Gap of a frustration-free condensate with 5 modes

N bosons with annihilators a, b, c, d, e have the Hamiltonian H/N, where H = 3B₁†B₁ + B₂†B₂ + 3B₃†B₃ + 3B₄†B₄ + 3B₅†B₅ + 2B₆†B₆ + 2B₇†B₇ and
B₁ = ac − b²
B₂ = ad − bc
B₃ = ae − bd
B₄ = ae − c²
B₅ = bd − c²
B₆ = be − cd
B₇ = ce − d²
Bound the least nonzero level Δ as N → ∞.

All bounds are rounded outwards (lower ones down, upper ones up). The percentage width comes from the printed bounds.

H is a sum of positive terms hᵢⱼ, one for each pair of particles. On monomials in the creation operators it acts by differentiation, and is an integer matrix. It conserves n(b) + 2n(c) + 3n(d) + 4n(e). Two particles: H = [[3,−6], [−3,6]] on ac,b²; H = [[1,−1], [−1,1]] on ad,bc; H = [[6,−3,−6], [−3,6,−6], [−3,−3,12]] on ae,bd,c²; H = [[2,−2], [−2,2]] on be,cd; H = [[2,−4], [−2,4]] on ce,d²; and H = 0 on any other pair. So a pair term has norm 15.

Upper bounds. A condensate φ on which every B vanishes has zero energy. Move one boson to an eigenvector of the weighted sum of ∇B∇Bᵀ/|φ|². That state is an eigenstate of H/N up to an error of order 1/√N, so each nonzero eigenvalue x is at least Δ. For example, by amplitudes a:b:c:d:e,
1:0:0:0:0 has [[0,0,0,0,0], [0,0,0,0,0], [0,0,3,0,0], [0,0,0,1,0], [0,0,0,0,6]], x²(x − 1)(x − 3)(x − 6) = 0, so Δ ≤ 1.
0:0:0:0:1 has [[6,0,0,0,0], [0,2,0,0,0], [0,0,2,0,0], [0,0,0,0,0], [0,0,0,0,0]], x²(x − 2)²(x − 6) = 0, so Δ ≤ 2.
16:8:4:2:1 has [[58,−206,152,8,96], [−206,810,−788,24,−80], [152,−788,1226,−312,−408], [8,24,−312,704,−480], [96,−80,−408,−480,1696]]/341, so Δ ≤ 1.822.
1:1:1:1:1 has [[10,−10,−4,−2,6], [−10,21,−13,3,−1], [−4,−13,32,−9,−6], [−2,3,−9,17,−9], [6,−1,−6,−9,10]]/5, x²(5x³ − 90x² + 508x − 908) = 0, so Δ ≤ 3.875.
1:2:4:8:16 has [[1648,−464,−388,−88,96], [−464,960,−452,−36,40], [−388,−452,1031,−498,72], [−88,−36,−498,569,−150], [96,40,72,−150,46]]/341, so Δ ≤ 2.199.

Lower bounds. H² sums products of pair terms that coincide (≥ 0), share one particle (T) or are disjoint (R ≥ 0). If T + tR ≥ κH for n particles and some fixed t, averaging over the n-subsets of N particles gives T + tR(n − 3)/(N − 3) ≥ κH(N − 2)/(n − 2). For large N the left side is at most H², so Δ ≥ κ/(n − 2). For n = 3, κ is the least generalized eigenvalue away from the zero mode. On the classes of connected states on which H acts:
a²c,ab²: H = [[6,−6], [−6,6]], T = [[18,−18], [−18,18]], κ = 3
a²d,abc,b³: H = [[2,−1,0], [−2,4,−18], [0,−3,18]], T = [[2,−4,18], [−8,43,−234], [6,−39,216]], κ² − 13κ + 9 = 0, κ = (13 − √133)/2
a²e,abd,ac²,b²c: H = [[12,−3,−6,0], [−6,7,−6,−2], [−6,−3,18,−6], [0,−1,−6,8]], T = [[72,−21,−72,42], [−42,22,−12,10], [−72,−6,180,−96], [42,5,−96,44]], 14κ³ − 212κ² + 495κ + 810 = 0, κ = −1.090
abe,acd,b²d,bc²: H = [[8,−2,−6,−6], [−2,6,−6,−2], [−3,−3,18,−6], [−3,−1,−6,14]], T = [[33,4,−72,−2], [4,23,−66,12], [−36,−33,216,−78], [−1,6,−78,68]], 26κ³ − 466κ² + 2065κ − 2667 = 0, κ = 2.552
ace,ad²,b²e,bcd,c³: H = [[11,−4,−6,−3,−18], [−2,6,0,−1,0], [−3,0,10,−2,0], [−3,−2,−4,9,−18], [−3,0,0,−3,36]], T = [[108,−38,−60,28,−522], [−19,18,16,−7,54], [−30,16,56,−21,90], [28,−14,−42,81,−486], [−87,18,30,−81,864]], 191κ⁴ − 7161κ³ + 69848κ² − 242254κ + 242415 = 0, κ = 1.682
ade,bce,bd²,c²d: H = [[7,−1,−6,−6], [−1,5,−4,−4], [−3,−2,16,−6], [−3,−2,−6,16]], T = [[21,14,−62,−8], [14,20,−30,−38], [−31,−15,168,−76], [−4,−19,−76,122]], 187κ³ − 3380κ² + 15430κ − 7891 = 0, κ = 0.5836
ae²,bde,c²e,cd²: H = [[12,−3,−6,0], [−6,8,−6,−4], [−6,−3,16,−4], [0,−2,−4,8]], T = [[72,−24,−60,36], [−48,37,−2,−24], [−60,−1,122,−60], [36,−12,−60,48]], 11κ³ − 182κ² + 804κ − 945 = 0, κ = 1.896
be²,cde,d³: H = [[4,−2,0], [−4,4,−12], [0,−2,12]], T = [[8,−8,24], [−16,28,−120], [8,−20,96]], κ² − 10κ + 12 = 0, κ = 5 − √13
ce²,d²e: H = [[4,−4], [−4,4]], T = [[8,−8], [−8,8]], κ = 2
That proves nothing.
For n = 4, t = 1, κ is the least generalized eigenvalue away from the zero mode. On the worst classes of connected states on which H acts:
a³d,a²bc,ab³: H = [[3,−1,0], [−3,7,−18], [0,−6,18]], T + R = [[6,−8,18], [−24,104,−288], [18,−96,270]], κ² − 17κ + 24 = 0, κ = (17 − √193)/2
a³e,a²bd,a²c²,ab²c,b⁴: H = [[18,−3,−6,0,0], [−9,8,−6,−2,0], [−9,−3,24,−6,0], [0,−2,−12,11,−36], [0,0,0,−3,36]], T + R = [[216,−42,−144,42,0], [−126,46,−24,2,72], [−216,−12,432,−150,216], [126,2,−300,220,−1368], [0,6,36,−114,1080]], 16κ⁴ − 947κ³ + 16650κ² − 84168κ − 10152 = 0, κ = −0.1179
a²de,abce,abd²,ac²d,b³e,b²cd,bc³: H = [[14,−1,−6,−6,0,0,0], [−2,14,−4,−4,−18,−6,−18], [−6,−2,18,−6,0,−2,0], [−6,−2,−6,23,0,−6,−3], [0,−3,0,0,24,−2,0], [0,−3,−2,−6,−6,22,−18], [0,−3,0,−1,0,−6,39]], T + R = [[140,−2,−116,−92,18,54,36], [−4,228,−56,−42,−486,−4,−564], [−116,−28,254,−100,48,−28,90], [−92,−21,−100,396,72,−174,−36], [6,−81,16,24,456,−66,90], [54,−2,−28,−174,−198,470,−756], [12,−94,30,−12,90,−252,1140]], κ = 2.868
That proves nothing.

Lower bounds on Δ as n grows. Knabe's version uses only the n-particle gap ε and the pair term's norm, and the other columns are κ/(n − 2):
n | largest matrix | gap ε of H ≥ | Knabe (ε − 15)/(n − 2) | t = 0 | t = 1 | t = 100 | seconds
3 | 5 | 2.834 | none | fails (≈ −1.1) | fails (≈ −1.1) | fails (≈ −1.1) | 0.04
4 | 8 | 3.704 | none | fails (≈ −0.21) | fails (≈ −0.059) | 0.297 | 0.06
5 | 12 | 4.598 | none | 0.180 | 0.350 | 0.666 | 0.1
7 | 24 | 6.435 | none | 0.543 | 0.691 | 0.848 | 0.2
10 | 55 | 9.266 | none | 0.761 | 0.868 | 0.884 | 0.5
15 | 150 | 14.09 | none | 0.895 | 0.916 | 0.916 | 2

So 0.916 ≤ Δ ≤ 1, a width of 8.4% of the upper bound. A worst state (uncertified) at n = 15, t = 100 has mean composition 93:1:≈0:6:≈0%, against 100:0:0:0:0% for the best condensate above.